Two-electron density-matrix bounds for H₃Te⁺, (8e, 7o)

The model geometry is C3v, with these bond lengths in Å: each Te–H 1.67. Angle: H1–Te–H2 91°. H is the Coulomb Hamiltonian of 8 electrons in the 7 natural orbitals of a ¹A′ CASSCF/def2-SVP (core potential on Te) solution, with 9 inner orbitals (6 a′, 3 a″) kept full. This finite model is defined by its integrals in double precision, and its lower bounds say nothing about the continuum.

Orbitals (Cs labels; main atomic weights):
1 (a′): on Te; Te 5s 83%, H 1s 10%
2 (a′): σ(Te–H); Te 5p 67%, H 1s 31%
3 (a′): σ(Te–H1); Te 5p 49%, H1 1s 32%
4 (a″): σ(Te–H2, Te–H3); Te 5p 49%, H2/H3 1s 48%
5 (a′): σ*(Te–H1); Te 5p 48%, H1 1s 32%
6 (a″): σ*(Te–H2, Te–H3); H2/H3 1s 49%, Te 5p 48%
7 (a′): σ*(Te–H); H 1s 54%, Te 5p 26%

The determinant Φ with occupations |2222000⟩ lies at −268.4231 hartree. E is H's lowest singlet eigenvalue, in millihartree (mEh) from there, and −E will be called the correlation energy. How closely does each positivity condition bound E, and what does it forbid?

Energy bounds are rounded outwards (lower ones down, upper ones up). The gaps and percentages that follow come from the printed numbers, and are rounded down where marked ≥.

⟨H⟩ is linear in the one- and two-electron density matrices (the moments), so its minimum under conditions that every state obeys is a lower bound, here certified in interval arithmetic. The minimizing moments are called the optimum. With annihilators a, occupations n = a†a and their total N, ⟨B†B⟩ ≥ 0 for any linear combination B of monomials aa (D), a†a† (Q) or a†a (G). For aaa (T1) or a†aa (T2), the three-electron terms cancel in ⟨B†B + BB†⟩ ≥ 0. The moments are spin-invariant, and obey the sum rules ⟨X(N − 8)⟩ = ⟨XS_z⟩ = 0 for X = 1 or a†a. So the 8 electrons form 10 singlet and 18 triplet pairs, and the 6 holes 6 and 9. The 365 distinct moments fill blocks of these sizes.
operators | A′ | A″
D, Q, spin 0 | 18 | 10
D, Q, spin 1 | 11 | 10
G, spin 0 | 29 | 20
G, spin 1 | 29 | 20
T1, spin 1/2 | 60 | 52
T1, spin 3/2 | 15 | 20
T2, spin 1/2 | 185 | 158
T2, spin 3/2 | 75 | 72

H couples Φ by V = 85 mEh to a function with occupations |2202200⟩ that lies Δ = 956 above it, so those two alone reach about Δ/2 − √(V² + Δ²/4) = −7.5. Full CI (260 ¹A′ functions) gives a state Ψ with the leading weights |2222000⟩ 0.943, |2202200⟩ 0.0078, |2220020⟩ 0.0078, |2112101⟩ 0.0060, |2121011⟩ 0.0060, |2211110⟩ 0.0041 and occupations 1.996, 1.970, 1.959, 1.959, 0.043, 0.043, 0.030. Ψ proves E ≤ −60.2344 and is numerically exact, so a lower bound's gap to that is its own slack. Among cheaper upper bounds, CISD (51 functions) gives −58.0, CISDT (134 functions) gives −58.1 and CISDTQ (222 functions) gives −60.213.

In the ladder, Pauli caps each spin orbital at one electron. An eigenvalue is the least value of a condition's mean square over B with coefficients of norm 1, and the last column has those below −10⁻⁵ of the next two conditions, at each optimum.
conditions | E ≥ | gap | gap over −E | seconds | eigenvalues
D | −2636 | 2575.7656 | 4276% | 0.06 | Q −1.9, G −5.6
D+Pauli | −1778 | 1717.7656 | 2852% | 0.05 | Q −1.0, G −3.4
DQ | −100.4 | 40.1656 | 67% | 0.08 | G −0.092, T1 −0.034
DG | −74.93 | 14.6956 | 24% | 0.1 | Q −0.046, T1 −0.035
DQG | −65.34 | 5.1056 | 8.5% | 0.1 | T1 −0.0043, T2 −0.0065
DQG+T1 | −61.881 | 1.6466 | 2.7% | 0.3 | T2 −0.0021
DQG+T2 | −60.2751 | 0.0407 | 0.068% | 1.4 | –
DQG+T1+T2 | −60.2748 | 0.0404 | 0.067% | 1.7 | –

D alone lets orbital 1 [on Te] hold 3.19 electrons, and Pauli closes 33% of the D gap.

The D+Pauli optimum violates Q, for example on orbital 1 [on Te]. For B = a†₁↑a†₁↓, B†B = (1−n₁↑)(1−n₁↓) = 1 − n₁↑ − n₁↓ + n₁↑n₁↓ has the mean 0.001 in Ψ, but −0.705 in that optimum. In all, Q closes 98% of the D+Pauli gap. Imposing this inequality alone gives E ≥ −1754, or 1.4% of the gain from Q.

The DQ optimum violates G, for example on orbitals 4 [σ(Te–H2, Te–H3)] and 6 [σ*(Te–H2, Te–H3)]. Take B₁ = a†₄↑a₄↓ and B₂ = a†₆↑a₆↓.
rounded mean of | Ψ | DQ
B₁†B₁ = (1−n₄↑)n₄↓ = n₄↓ − n₄↑n₄↓ | 0.008 | −0.002
B₂†B₂ = (1−n₆↑)n₆↓ = n₆↓ − n₆↑n₆↓ | 0.008 | −0.004
B₁†B₂ = a†₄↓a₄↑a†₆↑a₆↓ = a†₄↓a†₆↑a₆↓a₄↑ | 0.000 | 0.018
The last column's −0.004 for B₂ is already impossible, and the cross term makes it worse. For B = B₁ − B₂, ⟨B†B⟩ = −0.002 − 0.004 − 2×0.018 = −0.042, against 0.016 in Ψ. In all, G closes 87% of the DQ gap. Imposing this 2×2 block alone gives E ≥ −99.9, or 1.4% of the gain from G. All of G on these 2 orbitals gives E ≥ −99.9, or 1.4% of that gain.

The DG optimum violates Q, for example on orbitals 1 [on Te], 3 [σ(Te–H1)] and 5 [σ*(Te–H1)]. Take B₁ = a†₅↑a†₅↓, B₂ = a†₃↑a†₃↓ and B₃ = a†₁↑a†₁↓.
rounded mean of | Ψ | DG
B₁†B₁ = (1−n₅↑)(1−n₅↓) = 1 − n₅↑ − n₅↓ + n₅↑n₅↓ | 0.970 | 0.968
B₂†B₂ = (1−n₃↑)(1−n₃↓) = 1 − n₃↑ − n₃↓ + n₃↑n₃↓ | 0.012 | 0.010
B₃†B₃ = (1−n₁↑)(1−n₁↓) = 1 − n₁↑ − n₁↓ + n₁↑n₁↓ | 0.001 | 0.003
B₁†B₂ = a₅↓a₅↑a†₃↑a†₃↓ = a†₃↑a†₃↓a₅↓a₅↑ | −0.089 | −0.106
B₁†B₃ = a₅↓a₅↑a†₁↑a†₁↓ = a†₁↑a†₁↓a₅↓a₅↑ | −0.024 | −0.078
B₂†B₃ = a₃↓a₃↑a†₁↑a†₁↓ = a†₁↑a†₁↓a₃↓a₃↑ | 0.003 | −0.002
For B = B₁ + 4B₂ + 4B₃, the last column gives ⟨B†B⟩ = 0.968 + 16×0.010 + 16×0.003 − 8×0.106 − 8×0.078 − 32×0.002 = −0.360, against 0.370 in Ψ. In all, Q closes 65% of the DG gap. Imposing this 3×3 block alone gives E ≥ −74.12, or 8.4% of the gain from Q. All of Q on these 3 orbitals gives E ≥ −73.72, or 13% of that gain.

The DQG optimum violates T1, for example on orbitals 2 [σ(Te–H)], 3 [σ(Te–H1)], 4 [σ(Te–H2, Te–H3)], 5 [σ*(Te–H1)], 6 [σ*(Te–H2, Te–H3)] and 7 [σ*(Te–H)]. Take B₁ = a₆↑a₃↑a₂↑, B₂ = a₅↑a₄↑a₂↑ and B₃ = a₇↑a₄↑a₂↑ (braces are anticommutators).
rounded mean of | Ψ | DQG
{B₁†, B₁} = n₂↑n₃↑n₆↑ + (1−n₂↑)(1−n₃↑)(1−n₆↑) = 1 − n₂↑ − n₃↑ − n₆↑ + n₂↑n₃↑ + n₂↑n₆↑ + n₃↑n₆↑ | 0.0127 | 0.0118
{B₂†, B₂} = n₂↑n₄↑n₅↑ + (1−n₂↑)(1−n₄↑)(1−n₅↑) | 0.0127 | 0.0118
{B₃†, B₃} = n₂↑n₄↑n₇↑ + (1−n₂↑)(1−n₄↑)(1−n₇↑) | 0.0052 | 0.0024
{B₁†, B₂} = [n₂↑ + (1−n₂↑)]a†₃↑a†₆↑a₅↑a₄↑ = a†₃↑a†₆↑a₅↑a₄↑ | 0.0054 | 0.0073
{B₁†, B₃} = [n₂↑ + (1−n₂↑)]a†₃↑a†₆↑a₇↑a₄↑ = a†₃↑a†₆↑a₇↑a₄↑ | −0.0037 | −0.0035
{B₂†, B₃} = [n₂↑n₄↑ − (1−n₂↑)(1−n₄↑)]a†₅↑a₇↑ = −(1 − n₂↑ − n₄↑)a†₅↑a₇↑ | 0.0037 | 0.0035
For B = B₁ − B₂ + 2B₃, the last column gives ⟨B†B + BB†⟩ = 0.0118 + 0.0118 + 4×0.0024 − 2×0.0073 − 4×0.0035 − 4×0.0035 = −0.0094, against 0.0058 in Ψ. In all, T1 closes 68% of the DQG gap. Imposing this 3×3 block alone gives E ≥ −65.25, or 2.6% of the gain from T1. All of T1 on these 6 orbitals gives E ≥ −64.23, or 32% of that gain.

The DQG optimum violates T2, for example on orbitals 5 [σ*(Te–H1)], 6 [σ*(Te–H2, Te–H3)] and 7 [σ*(Te–H)]. Take B₁ = a†₅↓a₇↑a₆↑, B₂ = a†₆↓a₇↑a₅↑ and B₃ = a†₇↓a₆↑a₅↑.
rounded mean of | Ψ | DQG
{B₁†, B₁} = (1−n₅↓)n₆↑n₇↑ + n₅↓(1−n₆↑)(1−n₇↑) = n₅↓ − n₅↓n₆↑ − n₅↓n₇↑ + n₆↑n₇↑ | 0.0128 | 0.0127
{B₂†, B₂} = n₅↑(1−n₆↓)n₇↑ + (1−n₅↑)n₆↓(1−n₇↑) | 0.0128 | 0.0127
{B₃†, B₃} = n₅↑n₆↑(1−n₇↓) + (1−n₅↑)(1−n₆↑)n₇↓ | 0.0054 | 0.0060
{B₁†, B₂} = −[n₇↑ + (1−n₇↑)]a†₆↑a†₆↓a₅↓a₅↑ = −a†₆↑a†₆↓a₅↓a₅↑ | −0.0054 | −0.0042
{B₁†, B₃} = [n₆↑ + (1−n₆↑)]a†₇↑a†₇↓a₅↓a₅↑ = a†₇↑a†₇↓a₅↓a₅↑ | 0.0060 | 0.0079
{B₂†, B₃} = −[n₅↑ + (1−n₅↑)]a†₇↑a†₇↓a₆↓a₆↑ = −a†₇↑a†₇↓a₆↓a₆↑ | −0.0060 | −0.0079
For B = B₁ − B₂ − 2B₃, the last column gives ⟨B†B + BB†⟩ = 0.0127 + 0.0127 + 4×0.0060 + 2×0.0042 − 4×0.0079 − 4×0.0079 = −0.0054, against 0.0100 in Ψ. In all, T2 closes 99.2% of the DQG gap. Imposing this 3×3 block alone gains next to nothing. All of T2 on these 3 orbitals gives E ≥ −65.18, or 3.2% of the gain from T2.

The DQG+T1 optimum violates T2, for example on orbitals 5 [σ*(Te–H1)], 6 [σ*(Te–H2, Te–H3)] and 7 [σ*(Te–H)]. Take B₁ = a†₆↓a₆↑a₅↑ and B₂ = a†₇↓a₇↑a₅↑.
rounded mean of | Ψ | DQG+T1
{B₁†, B₁} = n₅↑n₆↑(1−n₆↓) + (1−n₅↑)(1−n₆↑)n₆↓ = n₆↓ + n₅↑n₆↑ − n₅↑n₆↓ − n₆↑n₆↓ | 0.004740 | 0.004144
{B₂†, B₂} = n₅↑n₇↑(1−n₇↓) + (1−n₅↑)(1−n₇↑)n₇↓ | 0.004743 | 0.003926
{B₁†, B₂} = [n₅↑ + (1−n₅↑)]a†₆↑a†₇↓a₇↑a₆↓ = a†₆↑a†₇↓a₇↑a₆↓ | −0.004681 | −0.004055
In the last column the cross term's size exceeds the Cauchy–Schwarz limit √(0.004144×0.003926) = 0.004034. For B = B₁ + B₂, ⟨B†B + BB†⟩ = 0.004144 + 0.003926 − 2×0.004055 = −0.000040, against 0.000121 in Ψ. In all, T2 closes 98% of the DQG+T1 gap. Imposing this 2×2 block alone gains next to nothing. All of T2 on these 3 orbitals gives E ≥ −61.878, or 0.2% of the gain from T2.

The optima's moments, here and above, are uncertified. In this selection, n with no arrow counts both spins, and S is an orbital's spin.
rounded mean of | Ψ | DQG+T1+T2 | DQG+T1 | DQG | DQ
n₁ | 1.996 | 1.996 | 1.994 | 1.991 | 1.983
n₂ | 1.970 | 1.970 | 1.968 | 1.968 | 1.953
n₃, n₄ | 1.959 | 1.959 | 1.958 | 1.957 | 1.949
n₅, n₆ | 0.043 | 0.043 | 0.046 | 0.048 | 0.059
n₇ | 0.030 | 0.030 | 0.030 | 0.030 | 0.049
a†₅↑a†₅↓a₃↓a₃↑ | −0.089 | −0.089 | −0.090 | −0.097 | −0.136
a†₅↑a†₅↓a₂↓a₂↑ | −0.042 | −0.042 | −0.039 | −0.037 | −0.052
a†₇↑a†₇↓a₂↓a₂↑ | −0.041 | −0.041 | −0.040 | −0.057 | −0.104
S₅·S₇ | −0.007 | −0.007 | −0.006 | −0.005 | −0.010
S₂·S₃ | −0.007 | −0.007 | −0.007 | −0.006 | −0.013

So −60.2748 ≤ E ≤ −60.2344. CISD provably holds at least 58.0/65.34 ≥ 88.7% of the correlation energy by DQG, and 58.0/60.2748 ≥ 96.2% by DQG+T1+T2.